A Schur complement for the transverse-field Ising model on an octahedron

The bonds ⟨ij⟩ are 1–2, 1–3, 1–4, 1–5, 2–3, 2–4, 2–6, 3–5, 3–6, 4–5, 4–6, 5–6. With Pauli matrices, H = Σ J ZᵢZⱼ − Σ h Xᵢ. Enclose the lowest eigenvalue E₀ for
  (a) J = −1; h = 2
  (b) J = −3; h = 1

Bounds, including intermediate ones, are rounded outwards (lower ones down, upper ones up). Percentages come from the rounded numbers as printed.

(a) No off-diagonal element is positive, so by Perron–Frobenius some ground state is nonnegative and has every symmetry. Up to the site permutations (1 2 3 6 5 4), (1 6) and (1 2 6 5), and flipping all spins, the amplitudes (with their weights) are ψ₁ on ↑↑↑↑↑↑ (2), ψ₂ on ↓↑↑↑↑↑ (12), ψ₃ on ↓↓↑↑↑↑ (24), ψ₄ on ↓↑↑↑↑↓ (6), ψ₅ on ↓↓↓↑↑↑ (8), ψ₆ on ↓↓↑↑↓↑ (12). The weight w counts the configurations that share an amplitude. H is symmetric for the squared norm Σ wψ², and ⟨H⟩ = Σ wψ(Hψ)/Σ wψ². On the amplitudes, H acts as
  (Hψ)₁ = −12ψ₁ − 12ψ₂
  (Hψ)₂ = −2ψ₁ − 4ψ₂ − 8ψ₃ − 2ψ₄
  (Hψ)₃ = −4ψ₂ − 4ψ₅ − 4ψ₆
  (Hψ)₄ = −4ψ₂ + 4ψ₄ − 8ψ₆
  (Hψ)₅ = −12ψ₃
  (Hψ)₆ = −8ψ₃ − 4ψ₄ + 4ψ₆

Single out ψ₁, which has the lowest diagonal entry. Call its index a, and write Hₐₖ for the coefficient of ψₖ in (Hψ)ₐ. The block Q of the other amplitudes has no positive off-diagonal element. So for any positive vector u, it exceeds the diagonal matrix of the ratios dₖ = (Qu)ₖ/uₖ by a sum of squares. Eliminating those amplitudes then proves H ≥ E, if E is below every dₖ and Σₖ HₐₖHₖₐ/(dₖ − E) ≤ Hₐₐ − E. With u = (1, …, 1) the ratios are −14, −12, −8, −12, −8, and E = −18.06 passes:
  24/(−14 + 18.06) ≤ 5.9114 ≤ −12 + 18.06 = 6.06.

With u = (11, 5, 4, 4, 3) the ratios are −92/11, −72/5, −13, −15, −44/3, and E = −15.41 passes:
  24/(−92/11 + 15.41) ≤ 3.4061 ≤ −12 + 15.41 = 3.41.

For an upper bound, ψ = (25, 7, 3, 2, 2, 2) has Hψ = (−384, −106, −44, −36, −36, −24) and ⟨H⟩ = (−19200 − 8904 − 3168 − 432 − 576 − 576)/(1250 + 588 + 216 + 24 + 32 + 48) ≤ −15.2252. Second-order perturbation theory, Hₐₐ − Σₖ HₐₖHₖₐ/(Hₖₖ − Hₐₐ), gives −12 − 3 = −15, provably too high.

Hence −15.41 ≤ E₀ ≤ −15.2252, a gap of 5.7% of the trial energy's depth below the best unsymmetrized configuration (at −12). Numerically (uncertified) E₀ ≈ −15.2507, so the lower bound has 86% of the slack.

(b) Now
  (Hψ)₁ = −36ψ₁ − 6ψ₂
  (Hψ)₂ = −ψ₁ − 12ψ₂ − 4ψ₃ − ψ₄
  (Hψ)₃ = −2ψ₂ − 2ψ₅ − 2ψ₆
  (Hψ)₄ = −2ψ₂ + 12ψ₄ − 4ψ₆
  (Hψ)₅ = −6ψ₃
  (Hψ)₆ = −4ψ₃ − 2ψ₄ + 12ψ₆

Single out ψ₁. With u = (1, …, 1) the ratios are −17, −6, 6, −6, 6, and E = −36.32 passes:
  6/(−17 + 36.32) ≤ 0.3106 ≤ −36 + 36.32 = 0.32.

With u = (2, 1, 1, 1, 1) the ratios are −29/2, −8, 4, −6, 6, and E = −36.28 passes:
  6/(−29/2 + 36.28) ≤ 0.2755 ≤ −36 + 36.28 = 0.28.

For an upper bound, ψ = (24, 1, 0, 0, 0, 0) has Hψ = (−870, −36, −2, −2, 0, 0) and ⟨H⟩ = (−41760 − 432)/(1152 + 12) = −3516/97 ≤ −36.2474. Second-order perturbation theory gives −36 − 1/4 = −36.25, within the bounds.

Hence −36.28 ≤ E₀ ≤ −36.2474, a gap of 13% of the trial energy's depth below the best unsymmetrized configuration (at −36). Numerically E₀ ≈ −36.2502, so the lower bound has 91% of the slack.